Ternary alloy on the triangular lattice: how to share the energy among clusters

The infinite triangular lattice consists of the integer points (x, y), with metric R² = x² + xy + y². Each site holds an atom X, Y or Z. An X or Y has the energy −μ, and a pair of them has V, labelled by its symmetry class and species. Z has no energy.

class | R² | example | pairs per site
1 | 1 | (0,0) to (1,0) | 3
2 | 3 | (0,0) to (1,1) | 3

Bound the ground-state energy per site, E₀, for (V₁_XX, V₁_YY, V₁_XY, V₂_XX, V₂_YY, V₂_XY, μ_X, μ_Y) = (4, 4, 2, 2, 1, 1, 19, 20), (10, 8, 1, 4, 3, 1, 11, 22) and (4, 3, 2, 1, −1, −1, 8, 9).

With θ and P the fractions of sites and of ordered pairs that hold those species, the energy per site is E = 3V₁_XX P₁_XX + 3V₁_YY P₁_YY + 6V₁_XY P₁_XY + 3V₂_XX P₂_XX + 3V₂_YY P₂_YY + 6V₂_XY P₂_XY − μ_X θ_X − μ_Y θ_Y. If a cluster's energy ε averages to E over its symmetry images, then E₀ ≥ min ε. Equal shares divide each coefficient by the number of such terms in the cluster. Optimized shares, from a linear program, move weight between terms that are congruent under the lattice's symmetries. Consistent marginals also allow differences of congruent products that are not in H, which average to zero too. Every bound is checked exactly on all states. The clusters need not be nested, and a site's letter also stands for its value.

sites | cluster | terms in θ_X, θ_Y, P₁_XX, P₁_YY, P₁_XY, P₂_XX, P₂_YY, P₂_XY | states up to symmetry
4 | a (1,−1), b (−1,0), c (0,0), d (0,1) | 4, 4, 3, 3, 6, 3, 3, 6 | 30
6 | a (1,0), b (2,0), c (0,1), d (2,1), e (0,2), f (1,2) | 6, 6, 6, 6, 12, 6, 6, 12 | 92
7 | a (1,0), b (2,0), c (0,1), d (1,1), e (2,1), f (0,2), g (1,2) | 7, 7, 12, 12, 24, 6, 6, 12 | 276

The 4-site cluster can be checked by hand. The table below lists its states up to symmetry, with their sums of the terms in θ_X, θ_Y, P₁_XX, P₁_YY, P₁_XY, P₂_XX, P₂_YY, P₂_XY, and their energies.
For (4, 4, 2, 2, 1, 1, 19, 20), equal shares for (θ_X, θ_Y, P₁_XX, P₁_YY, P₁_XY, P₂_XX, P₂_YY, P₂_XY) are (−19/4, −5, 4, 4, 2, 2, 1, 1), which gives ε₁ ≥ −12. Adding (17/36)(aˣ + bˣ + dˣ) − (17/12)cˣ + (13/18)(aʸ + bʸ + dʸ) − (13/6)cʸ + (1/18)(aʸcˣ + bʸcˣ + cˣdʸ) − (1/18)(aˣcʸ + bˣcʸ + cʸdˣ) (aˣ is 1 if a holds X, and otherwise 0), which averages to 0, gives ε₁′ ≥ −59/6.
For (10, 8, 1, 4, 3, 1, 11, 22), equal shares are (−11/4, −11/2, 10, 8, 1, 4, 3, 1), which gives ε₂ ≥ −35/4. Adding (3/4)(aˣ + bˣ + dˣ) − (9/4)cˣ + (3/2)(aʸcˣ + bʸcˣ + cˣdʸ) − (3/2)(aˣcʸ + bˣcʸ + cʸdˣ), which averages to 0, gives ε₂′ ≥ −8.
For (4, 3, 2, 1, −1, −1, 8, 9), equal shares are (−2, −9/4, 4, 3, 2, 1, −1, −1), which gives ε₃ ≥ −39/4. Adding (aˣ + bˣ + dˣ) − 3cˣ + (5/4)(aʸ + bʸ + dʸ) − (15/4)cʸ, which averages to 0, gives ε₃′ ≥ −6.

abcd | sums of its terms | 4ε₁ | 18ε₁′ | 4ε₂ | 2ε₂′ | 4ε₃ | ε₃′
ZZZZ | 0, 0, 0, 0, 0, 0, 0, 0 | 0 | 0 | 0 | 0 | 0 | 0
ZZZX | 1, 0, 0, 0, 0, 0, 0, 0 | −19 | −77 | −11 | −4 | −8 | −1
ZZZY | 0, 1, 0, 0, 0, 0, 0, 0 | −20 | −77 | −22 | −11 | −9 | −1
ZZXZ | 1, 0, 0, 0, 0, 0, 0, 0 | −19 | −111 | −11 | −10 | −8 | −5
ZZXX | 2, 0, 1, 0, 0, 0, 0, 0 | −22 | −116 | 18 | 6 | 0 | −2
ZZXY | 1, 1, 0, 0, 1, 0, 0, 0 | −31 | −151 | −29 | −16 | −9 | −4
ZZYZ | 0, 1, 0, 0, 0, 0, 0, 0 | −20 | −129 | −22 | −11 | −9 | −6
ZZYX | 1, 1, 0, 0, 1, 0, 0, 0 | −31 | −171 | −29 | −16 | −9 | −5
ZZYY | 0, 2, 0, 1, 0, 0, 0, 0 | −24 | −134 | −12 | −6 | −6 | −4
ZXZX | 2, 0, 0, 0, 0, 1, 0, 0 | −30 | −118 | −6 | 0 | −12 | −1
ZXZY | 1, 1, 0, 0, 0, 0, 0, 1 | −35 | −136 | −29 | −13 | −21 | −3
ZXXX | 3, 0, 2, 0, 0, 1, 0, 0 | −17 | −85 | 63 | 30 | 12 | 2
ZXXY | 2, 1, 1, 0, 1, 0, 0, 1 | −30 | −138 | 4 | 2 | −5 | −2
ZXYX | 2, 1, 0, 0, 2, 1, 0, 0 | −34 | −177 | −20 | −13 | −5 | −3
ZXYY | 1, 2, 0, 1, 1, 0, 0, 1 | −31 | −158 | −15 | −9 | −10 | −4
ZYZY | 0, 2, 0, 0, 0, 0, 1, 0 | −36 | −136 | −32 | −16 | −22 | −3
ZYXY | 1, 2, 0, 0, 2, 0, 1, 0 | −39 | −173 | −35 | −16 | −14 | −4
ZYYY | 0, 3, 0, 2, 0, 0, 1, 0 | −24 | −121 | 10 | 5 | −7 | −3
XXZX | 3, 0, 0, 0, 0, 3, 0, 0 | −33 | −123 | 15 | 12 | −12 | 0
XXZY | 2, 1, 0, 0, 0, 1, 0, 2 | −42 | −159 | −20 | −7 | −29 | −4
XXXX | 4, 0, 3, 0, 0, 3, 0, 0 | −4 | −18 | 124 | 62 | 28 | 7
XXXY | 3, 1, 2, 0, 1, 1, 0, 2 | −21 | −89 | 53 | 28 | 3 | 1
XXYX | 3, 1, 0, 0, 3, 3, 0, 0 | −29 | −147 | 5 | −2 | 3 | 0
XXYY | 2, 2, 0, 1, 2, 1, 0, 2 | −30 | −146 | −2 | −4 | −10 | −3
XYZY | 1, 2, 0, 0, 0, 0, 1, 2 | −47 | −177 | −35 | −16 | −38 | −6
XYXY | 2, 2, 1, 0, 2, 0, 1, 2 | −34 | −142 | 2 | 4 | −14 | −3
XYYY | 1, 3, 0, 2, 1, 0, 1, 2 | −27 | −127 | 11 | 4 | −15 | −4
YYZY | 0, 3, 0, 0, 0, 0, 3, 0 | −48 | −177 | −30 | −15 | −39 | −6
YYXY | 1, 3, 0, 0, 3, 0, 3, 0 | −43 | −177 | −29 | −10 | −23 | −5
YYYY | 0, 4, 0, 3, 0, 0, 3, 0 | −20 | −90 | 44 | 22 | −12 | −3

For (4, 4, 2, 2, 1, 1, 19, 20), take species X at (0,0); species Z at (1,0); otherwise species Y, with periods (2,0), (0,2) (4-site 2×2 cell). Its moments (θ_X, θ_Y, P₁_XX, P₁_YY, P₁_XY, P₂_XX, P₂_YY, P₂_XY) are (1/4, 1/2, 0, 1/6, 1/6, 0, 1/6, 1/6), so E₀ ≤ −37/4. The table gives a lowest state of each cluster under equal shares, and its lower bounds. Gaps, in brackets, are relative to the ordering energy (a uniformly random configuration’s energy minus this one’s), −22/3 + 37/4 = 23/12. Consistent marginals gain nothing over optimized shares on these clusters. An entry “same” repeats the bound to its left.

sites | lowest state | equal | optimized
4 | YYZY | −12 (143%) | −59/6 (30%)
6 | ZXYYXZ | −10 (39%) | same
7 | XYYZYYX | −69/7 (32%) | −37/4

So E₀ = −37/4. On 4 sites equal shares pick YYZY, which, averaged over the cluster's symmetries, gives ⟨cʸ⟩ = 0 but ⟨aʸ⟩ = 1, although these are congruent.

For (10, 8, 1, 4, 3, 1, 11, 22), take species Y at (0,0); species X at (0,1); otherwise species Z, with periods (2,0), (0,2) (4-site 2×2 cell). Its moments are (1/4, 1/4, 0, 0, 1/12, 0, 0, 1/12), so E₀ ≤ −29/4. Gaps, in brackets, are relative to the ordering energy, −4/3 + 29/4 = 71/12. Consistent marginals gain nothing over optimized shares on these clusters.

sites | lowest state | equal | optimized
4 | ZYXY | −35/4 (25%) | −8 (13%)
6 | ZXYYXZ | −9 (30%) | same
7 | ZXYZYXZ | −111/14 (11%) | −29/4

So E₀ = −29/4. On 4 sites equal shares pick ZYXY, which gives ⟨aˣcʸ⟩ = 0 but ⟨aʸcˣ⟩ = 2/3.

For (4, 3, 2, 1, −1, −1, 8, 9), take species X at (0,0), (0,2); species Z at (2,0), (0,1), (3,1), (1,2); otherwise species Y, with periods (2,2), (−2,4) (12-site 2√3×2√3 cell). Its moments are (1/6, 1/2, 0, 1/6, 1/12, 0, 1/3, 1/6), so E₀ ≤ −16/3. Gaps, in brackets, are relative to the ordering energy, −8/3 + 16/3 = 8/3. Consistent marginals gain nothing over optimized shares on these clusters.

sites | lowest state | equal | optimized
4 | YYZY | −39/4 (166%) | −6 (25%)
6 | ZYYZZY | −6 (25%) | same
7 | XYYZYYX | −97/14 (60%) | −16/3

So E₀ = −16/3.

The linear programs for the two largest clusters took 0.04 s on 6 sites and 0.1 s on 7 sites.